Interstitial ordering on the sodalite net, with V₁, V₂ and V₄

The infinite sodalite net has sites (2,1,0), (1,2,0), (2,0,1), (0,2,1), (1,0,2), (0,1,2), repeated with periods (2,2,2), (2,−2,2) and (−2,2,2), with metric R² = x² + y² + z². Each site has an occupation n = 0 or 1, and H = Σ V nᵢnⱼ, counting each pair once, with couplings labelled by symmetry class. The particles model guest atoms in the tetrahedral holes of a bcc metal, ignoring any lower symmetry of the host.

class | R² | example | pairs per site
1 | 2 | (2,1,0) to (1,2,0) | 2
2 | 4 | (2,−1,0) to (2,1,0) | 1
4 | 8 | (2,1,0) to (0,1,2) | 2

Bound the least energy per site E₀ at each filling θ from 0 to 1/2, for (V₁, V₂, V₄) = (8, −1, −8), (1, 1, −1) and (3, 1, −1).

With spatial averages θ = ⟨n⟩ and P = ⟨nᵢnⱼ⟩, the energy per site is E = 2V₁P₁ + V₂P₂ + 2V₄P₄. An inequality that holds in every state of a small cluster can be averaged over all the cluster's symmetry images. That makes it a linear constraint on these moments in any configuration, periodic or not. Below, a, b, c, … are the values on a cluster's sites, in order, and brackets give the classes of their pairs. Coexisting domains of two structures attain the chord between their points (θ, E). Kanamori's method proves a chord to be E₀ by writing E minus the chord as a sum of nonnegative terms.

For (8, −1, −8), E = 16P₁ − P₂ − 16P₄. A search of periodic cells suggests these structures, with moments (θ, P₁, P₂, P₄):
I: the empty lattice; (0, 0, 0, 0); E = 0
II: particles only where z ≡ 1 mod 2 (6-site cell); (1/3, 0, 1/3, 1/3); E = −17/3
III: vacancies only where z ≡ 1 mod 2 (6-site cell); (2/3, 1/3, 2/3, 2/3); E = −6

On the pair a (2,−1,0), b (2,1,0) [in class 2], L₁ = ⟨b(1−a)⟩ = θ − P₂ ≥ 0.
On (2,1,0), (0,1,2) [in class 4], L₂ = ⟨b(1−a)⟩ = θ − P₄ ≥ 0.
Chord I–II is exact, as E + 17θ = L₁ + 16L₂ + 16P₁ ≥ 0.
On the 4-site cluster a (2,0,1), b (0,2,1), c (1,2,0), d (2,1,0) [bc, cd, da in class 1; ab in 4], one of a = b, b ≠ c, c ≠ d, d ≠ a must fail. Their failure rates obey (2θ − 2P₄) + 3(1 − 2θ + 2P₁) ≥ 1, or L₃ = 1 − 2θ + 3P₁ − P₄ ≥ 0.
Chord II–III is exact, as E − (−θ − 16/3) = L₁ + (32/3)L₂ + (16/3)L₃ ≥ 0.

So at chemical potential μ the ground state has θ = 1/3 for −17 < μ < −1. A linear program at fixed θ also bounds E₀, starting from the range that the one-site moment leaves each term alone (Fréchet's inequalities). At the θ of II these already give E₀ ≥ −17/3, which it attains. The L add nothing there.

For (1, 1, −1), E = 2P₁ + P₂ − 2P₄. The candidates are:
I: θ = 0, E = 0
IV: particles only where z ≡ 1 mod 4 (12-site cell); (1/6, 0, 0, 1/6); E = −1/3
V: particles only at (1,2,0), (2,0,1), (0,2,1), (1,0,2), with periods (4,0,0), (0,4,0), (0,0,4) (12-site cell); (1/3, 1/12, 0, 1/3); E = −1/2
VI: particles only where x + y + z ≡ 1 mod 4 (12-site cell); (1/2, 1/4, 0, 1/2); E = −1/2

Chord I–IV is exact, as E + 2θ = 2L₂ + 2P₁ + P₂ ≥ 0.
On a (2,0,−1), b (2,−1,0), c (2,1,0), d (1,2,0), e (3,2,0), f (2,0,1), g (1,0,2), add these lines, whose means follow the arrows:
  6d − (a + b + c + e + f) → θ
  6fg + ab + ac + bf + cd + ce + cf → 12P₁
  af + bc + de → 3P₂
  −7dg → −7P₄
  2bg + ad + ae + ef − 5df → 0, in a further class 3, with R² = 6
  be − bd → 0, in a further class 5, with R² = 10
Over 2⁷ states the least sum is −1, so L₄ = 1 + θ + 12P₁ + 3P₂ − 7P₄ ≥ 0.
Chord IV–V is exact, as E − (−θ − 1/6) = (5/6)L₂ + (1/6)L₄ + (1/2)P₂ ≥ 0.
On the square a (2,0,−1), b (2,−1,0), c (2,1,0), d (2,0,1) [ab, ac, bd, cd in 1; ad, bc in 2], the integer N = a+b+c+d has ⟨N⟩ = 4θ and ⟨N²⟩ = 4θ + 8P₁ + 4P₂, so (N−1)(N−2) ≥ 0 gives L₅ = 1 − 4θ + 4P₁ + 2P₂ ≥ 0.
Chord V–VI is exact, as E + 1/2 = 2L₂ + (1/2)L₅ ≥ 0.
So θ = 1/6 for −2 < μ < −1 and θ = 1/3 for −1 < μ < 0. At θ = 1/2 the linear program's bound, with Fréchet's inequalities always kept, drops from −1/2 to −2/3 without L₅. No other single L matters there.

For (3, 1, −1), E = 6P₁ + P₂ − 2P₄. The candidates are:
I: θ = 0, E = 0
IV: θ = 1/6, E = −1/3
II: θ = 1/3, E = −1/3
VII: particles only where x − z ≡ 1, 3, 6 mod 8 (12-site cell); (1/2, 1/12, 1/3, 1/4); E = 1/3

Chord I–IV is exact, as E + 2θ = 2L₂ + 6P₁ + P₂ ≥ 0.
On the sites of L₄, add:
  5d − (a + b + c + e + f) → 0
  6fg + 2bf + ab + ac + cd + ce + cf → 13P₁
  af + bc + de → 3P₂
  −6dg → −6P₄
  2bg + ad + ae + ef − 5df → 0, in class 3
  be − bd → 0, in class 5
Over 2⁷ states the least sum is −1, so L₆ = 1 + 13P₁ + 3P₂ − 6P₄ ≥ 0.
Chord IV–II is exact, as E + 1/3 = (1/3)L₆ + (5/3)P₁ ≥ 0.
On a (2,0,−1), b (0,2,−1), c (2,−1,0), d (2,1,0), e (−1,2,0), f (1,2,0), g (2,0,1), k (0,2,1), l (0,−1,2), m (−1,0,2), o (1,0,2), p (0,1,2), add:
  −2(a + b + c + d + e + f + g + k + l + m + o + p) → −24θ
  4(df + dg + fk + go + kp + op) + 2(ad + bf + cg + ek + lo + mp) → 36P₁
  ag + bk + cd + ef + lp + mo → 6P₂
  −4(dp + fo + gk) → −12P₄
  af + bd + co + ep + gl + km − (dk + do + fg + fp + gp + ko) → 0, in class 3
  ae + al + bc + bm + cm + el − (ap + bo + ck + dm + eg + fl) → 0, in a further class 7, with R² = 14
Over 2¹² states the least sum is −10, so L₇ = 5 − 12θ + 18P₁ + 3P₂ − 6P₄ ≥ 0.
Chord II–VII is exact, as E − (4θ − 5/3) = (1/3)L₇ ≥ 0.
So θ = 1/6 for −2 < μ < 0 and θ = 1/3 for 0 < μ < 4. At θ = 1/2 the linear program's bound drops from 1/3 to 1/6 without L₇. No other single L matters there.

The searches whose results were kept took 0.4 s, with candidate clusters and inequalities already listed.